Rydberg blockade on a king's graph with vacancies (21 atoms), at detuning Δ = 0.5

21 atoms sit on a square grid of spacing 1 (dots are empty):
  1  2  .  3  4  5
  6  7  8  9 10 11
 12  . 13 14 15 16
 17 18 19  . 20 21
A radius of 1.6 blockades 50 pairs. No such pair may be doubly excited. In units of half the Rabi frequency, H = −Σ σˣᵢ − Δk on the allowed configurations, where k counts excited atoms and Δ = 0.5. Bound the lowest energy E₀.

Bounds, including those on Hψ/ψ, ⟨k⟩ and the cliques' levels, are rounded outwards (lower ones down, upper ones up). Widths come from the printed bounds.

Keeping the blockade only inside the cliques {1,2,6,7}, {3,8,9}, {4,5,10,11}, {12,17,18}, {13,14,19}, {15,16,20,21} enlarges the space, which can only lower the energy. Each clique is then a superatom whose drive grows as √size, with lowest level −(0.5 + √(0.25 + 4×4))/2 > −2.266 and −(0.5 + √(0.25 + 4×3))/2 = −2, so E₀ ≥ −3×2.266 − 3×2 = −12.798.

Off-diagonal elements are ≤ 0, so E₀ ≥ min Hψ/ψ for any ψ > 0 (Barta). The N(k) configurations with k excitations leave at most F(k) atoms free to be excited. Take ψ = 0.61ᵏ. Then Hψ/ψ (last column) is lowest for an excited set that leaves the most free:
k | N | such a set | its free atoms | F | −k/0.61 − 0.5k − 0.61F ≥
0 | 1 | {} | {1…21} | 21 | −12.81
1 | 21 | {17} | {1…11,13,14,15,16,19,20,21} | 18 | −13.12
2 | 160 | {17,19} | {1…11,15,16,20,21} | 15 | −13.43
3 | 559 | {1,12,19} | {3,4,5,8,9,10,11,15,16,20,21} | 11 | −13.13
4 | 930 | {1,8,12,19} | {4,5,10,11,15,16,20,21} | 8 | −13.44
5 | 677 | {1,3,5,12,13} | {15,16,20,21} | 4 | −13.14
6 | 162 | {1,3,5,12,13,15} | {} | 0 | −12.84
So this ψ gives E₀ ≥ −13.44. From above, ψ = 0.6ᵏ weights the rows by N×0.36ᵏ ≈ 1, 7.56, 20.7, 26.1, 15.6, 4.09, 0.353. The unrounded weights give ⟨k⟩ ≥ 2.814, so E₀ ≤ −(0.5 + 2/0.6)⟨k⟩ ≤ −10.78.

Now let ψ be any function of k. Barta gives E₀ ≥ −13.26 if every ratio r(k) = ψ(k+1)/ψ(k) has F(k)r(k) ≤ 13.26 − 0.5k − k/r(k−1). Rounding each down:
  r(0) = 13.26/21 → 0.631
  r(1) = (13.26 − 0.5 − 1/0.631)/18 → 0.62
  r(2) = (13.26 − 1 − 2/0.62)/15 → 0.602
  r(3) = (13.26 − 1.5 − 3/0.602)/11 → 0.616
  r(4) = (13.26 − 2 − 4/0.616)/8 → 0.595
  r(5) = (13.26 − 2.5 − 5/0.595)/4 → 0.589
and finally 13.26 − 3 − 6/0.589 ≈ 0.073 ≥ 0. This is a tridiagonal eigenproblem with squared off-diagonals (k+1)F(k) = 21, 36, 45, 44, 40, 24. Rayleigh's upper bound replaces F(k) by its mean (k+1)N(k+1)/N(k), giving 21, 2²×160/21 ≈ 30.5, 3²×559/160 ≈ 31.4, 4²×930/559 ≈ 26.6, 5²×677/930 ≈ 18.2, 6²×162/677 ≈ 8.61.

Barta's and Rayleigh's bounds, each optimized separately, with parameters counted after symmetry and widths relative to the 8.1774 that driving provably gains below −3:
  ψ(k), from the two tridiagonal eigenvalues (6 parameters): [−13.2536, −10.8173], 30%
  a factor per excited atom (21 parameters, 0.1 s): [−12.7023, −11.1246], 19%
  × a function of k (26 parameters, 0.1 s): [−12.2823, −11.1313], 14%
  × a factor per free atom (43 parameters, 0.6 s): [−11.4604, −11.1735], 3.5%
  × pair factors at distance 2 in the blockade graph (96 parameters, 7 s): [−11.3535, −11.1749], 2.2%
  eigenvector (all 2510 configurations): [−11.1775, −11.1774]

Elsewhere ψ(k) gives [−4.52, −4.13] at Δ = −4, [−11.61, −9.50] at Δ = 0, [−19.25, −16.19] at Δ = 2 and [−121.19, −120.43] at Δ = 20. For large Δ the ends approach −6Δ − 24/Δ and −6Δ − 8.61/Δ.